Moments of a positive wave function for a linear rotor in an axial field

(a) A linear rotor has H = L² + V with V = −16 cos θ − cos²θ, in units of its rotational constant. E₀ is its lowest energy with L_z = 1. Enclose E₀ by the method of Handy and Bessis, with no trial state.
(b) As in (a), with V = −16 cos θ − 9 cos²θ.

Bounds are rounded outwards (lower ones down, upper ones up). Gaps and percentages come from the rounded numbers as printed.

(a) Writing ψ = f(θ) sin θ e^(iϕ) turns H into −∇² + V on f, where ∇²f = f″ + 3f′ cot θ, with weight sin³θ, and V gains the constant 2. With c = cos θ ∈ [−1, 1] and the constant 2 included, V = −c² − 16c + 2.

The lowest eigenfunction f is positive, so μₙ = (cⁿ e^c, f) are moments of a positive measure; set μ₀ = 1. Moving H onto the test function gives Eμₙ = (H(cⁿ e^c), f), which fixes each next moment.

Eμ₀ = μ₀ − 12μ₁ gives μ₁ = (1 − E)/12. As 1 − c ≥ 0, μ₀ − μ₁ ≥ 0, that is E ≥ −11. As c + 1 ≥ 0, μ₀ + μ₁ ≥ 0, that is E ≤ 13.

Eμ₁ = −2μ₀ + 5μ₁ − 10μ₂ gives μ₂ = (E² − 6E − 19)/120. As (c + 1)(1 − c) ≥ 0, μ₀ − μ₂ ≥ 0, that is −E² + 6E + 139 ≥ 0. Its real zeros are near −9.166 and 15.2. It is negative on [−11, −9.2], so E₀ > −9.2. By Cauchy–Schwarz, μ₀μ₂ − μ₁² ≥ 0, that is E² − 26E − 119 ≥ 0. Its real zeros are near −3.971 and 30.0. It is negative on [−3.9, 13], so E₀ < −3.9.

Eμ₂ = −2μ₀ − 4μ₁ + 11μ₂ − 8μ₃ gives μ₃ = (−E³ + 17E² − 7E − 489)/960. By Cauchy–Schwarz with weight 1 − c, (μ₀ − μ₁)(μ₂ − μ₃) − (μ₁ − μ₂)² ≥ 0, that is E⁴ − 22E³ − 532E² + 358E + 15171 ≥ 0. Its real zeros are near −13.4, −5.9769, 5.24 and 36.1. It is negative on [−9.2, −5.98], so E₀ > −5.98. By Cauchy–Schwarz with weight 1 + c, (μ₀ + μ₁)(μ₂ + μ₃) − (μ₁ + μ₂)² ≥ 0, that is E⁴ − 62E³ + 948E² − 1522E − 41989 ≥ 0. Its real zeros are near −5.1402 and 39.8. It is negative on [−5.14, −3.9], so E₀ < −5.14.

Eμ₃ = −6μ₁ − 6μ₂ + 19μ₃ − 6μ₄ gives μ₄ = (E⁴ − 36E³ + 282E² + 1124E − 8859)/5760. By Cauchy–Schwarz with weight 1 − c², (μ₀ − μ₂)(μ₂ − μ₄) − (μ₁ − μ₃)² ≥ 0, that is E⁶ − 66E⁵ + 815E⁴ + 9188E³ − 153729E² − 345122E + 3447249 ≥ 0. Its real zeros are near −10.8, −5.70758, 4.34 and 45.2. It is negative on [−5.98, −5.708], so E₀ > −5.708. By Cauchy–Schwarz with weight c², μ₂μ₄ − μ₃² ≥ 0, that is E⁶ − 66E⁵ + 1007E⁴ − 1756E³ − 34113E² + 106654E − 44079 ≥ 0. Its real zeros are near −5.62414, 0.492, 2.79, 8.34, 15.3 and 44.7. It is negative on [−5.624, −5.14], so E₀ < −5.624.

Eμ₄ = −12μ₂ − 8μ₃ + 29μ₄ − 4μ₅ gives μ₅ = (−E⁵ + 65E⁴ − 1278E³ + 5662E² + 45247E − 222495)/23040. As (c + 1)²(1 − c)³ ≥ 0, μ₀ − μ₁ − 2μ₂ + 2μ₃ + μ₄ − μ₅ ≥ 0, that is E⁵ − 61E⁴ + 1086E³ − 4102E² − 36863E + 192003 ≥ 0. Its real zeros are near −5.68382, 5.26, 10.8, 18.6 and 32.0. It is negative on [−5.708, −5.684], so E₀ > −5.684.

Eμ₅ = −20μ₃ − 10μ₄ + 41μ₅ − 2μ₆ gives μ₆ = (E⁶ − 106E⁵ + 3903E⁴ − 56140E³ + 167455E² + 2036022E − 8533215)/46080. As (c + 1)(1 − c)⁵ ≥ 0, μ₀ − 4μ₁ + 5μ₂ − 5μ₄ + 4μ₅ − μ₆ ≥ 0, that is −E⁶ + 98E⁵ − 3423E⁴ + 47356E³ − 131519E² − 1715166E + 7101855 ≥ 0. Its real zeros are near −5.645608, 4.32, 12.3 and 21.7. It is negative on [−5.684, −5.6457], so E₀ > −5.6457. As (c + 1)²(1 − c)⁴ ≥ 0, μ₀ − 2μ₁ − μ₂ + 4μ₃ − μ₄ − 2μ₅ + μ₆ ≥ 0, that is E⁶ − 102E⁵ + 3635E⁴ − 50932E³ + 145431E² + 1854682E − 7620555 ≥ 0. Its real zeros are near −5.643199, 4.23, 12.9, 21.2, 29.0 and 40.4. It is negative on [−5.6431, −5.624], so E₀ < −5.6431.

So −5.64570 ≤ E₀ ≤ −5.64310, a gap of 0.023% of the height above the bottom of the well (11.4). Numerically (uncertified) E₀ ≈ −5.644435. On the same scale the lower bounds −11.00000, −9.20000, −5.98000, −5.70800, −5.68400 and −5.64570 miss it by 47%, 31%, 2.9%, 0.56%, 0.35% and 0.011%, and the upper bounds 13.00000, −3.90000, −5.14000, −5.62400 and −5.64310 by 164%, 15%, 4.4%, 0.18% and 0.012%.

(b) With c = cos θ ∈ [−1, 1] and the constant 2 included, V = −9c² − 16c + 2.

The lowest eigenfunction f is positive, so μₙ = (cⁿ e^(3c), f) are moments of a positive measure; set μ₀ = 1. Moving H onto the test function gives Eμₙ = (H(cⁿ e^(3c)), f), which fixes each next moment.

Eμ₀ = −7μ₀ − 4μ₁ gives μ₁ = (−E − 7)/4. As 1 − c ≥ 0, μ₀ − μ₁ ≥ 0, that is E ≥ −11. As c + 1 ≥ 0, μ₀ + μ₁ ≥ 0, that is E ≤ −3.

Eμ₁ = −6μ₀ − 3μ₁ + 2μ₂ gives μ₂ = (−E² − 10E + 3)/8. By Cauchy–Schwarz, μ₀μ₂ − μ₁² ≥ 0, that is −3E² − 34E − 43 ≥ 0. Its real zeros are near −9.88304 and −1.45. It is negative on [−11, −9.884], so E₀ > −9.884. As (c + 1)(1 − c) ≥ 0, μ₀ − μ₂ ≥ 0, that is E² + 10E + 5 ≥ 0. Its real zeros are near −9.4721 and −0.528. It is negative on [−9.47, −3], so E₀ < −9.47.

Eμ₂ = −2μ₀ − 12μ₁ + 3μ₂ + 8μ₃ gives μ₃ = (−E³ − 7E² + 9E − 161)/64. By Cauchy–Schwarz with weight 1 − c, (μ₀ − μ₁)(μ₂ − μ₃) − (μ₁ − μ₂)² ≥ 0, that is −3E⁴ − 54E³ − 220E² + 294E + 879 ≥ 0. Its real zeros are near −9.861294, −8.54, −1.67 and 2.08. It is negative on [−9.884, −9.8613], so E₀ > −9.8613. By Cauchy–Schwarz with weight 1 + c, (μ₀ + μ₁)(μ₂ + μ₃) − (μ₁ + μ₂)² ≥ 0, that is −3E⁴ − 78E³ − 548E² − 706E − 73 ≥ 0. Its real zeros are near −14.5, −9.83685, −1.50 and −0.113. It is negative on [−9.836, −9.47], so E₀ < −9.836.

Eμ₃ = −6μ₁ − 18μ₂ + 11μ₃ + 14μ₄ gives μ₄ = (−E⁴ + 4E³ − 58E² − 1796E + 1531)/896. By Cauchy–Schwarz with weight c², μ₂μ₄ − μ₃² ≥ 0, that is −3E⁶ − 74E⁵ − 157E⁴ + 8180E³ + 48675E² − 62506E − 163075 ≥ 0. Its real zeros are near −9.859361, −1.42, 2.14 and 10.1. It is negative on [−9.8613, −9.8594], so E₀ > −9.8594. By Cauchy–Schwarz with weight 1 − c², (μ₀ − μ₂)(μ₂ − μ₄) − (μ₁ − μ₃)² ≥ 0, that is −3E⁶ − 74E⁵ − 349E⁴ + 2228E³ + 12003E² − 17130E − 40707 ≥ 0. Its real zeros are near −14.6, −9.855161, −5.91, −1.41, 2.40 and 4.72. It is negative on [−9.8551, −9.836], so E₀ < −9.8551.

So −9.8594 ≤ E₀ ≤ −9.8551, a gap of 0.028% of the height above the bottom of the well (15.1). Numerically (uncertified) E₀ ≈ −9.85829. On the same scale the lower bounds −11.0000, −9.8840, −9.8613 and −9.8594 miss it by 7.6%, 0.17%, 0.020% and 0.0074%, and the upper bounds −3.0000, −9.4700, −9.8360 and −9.8551 by 45%, 2.6%, 0.15% and 0.021%.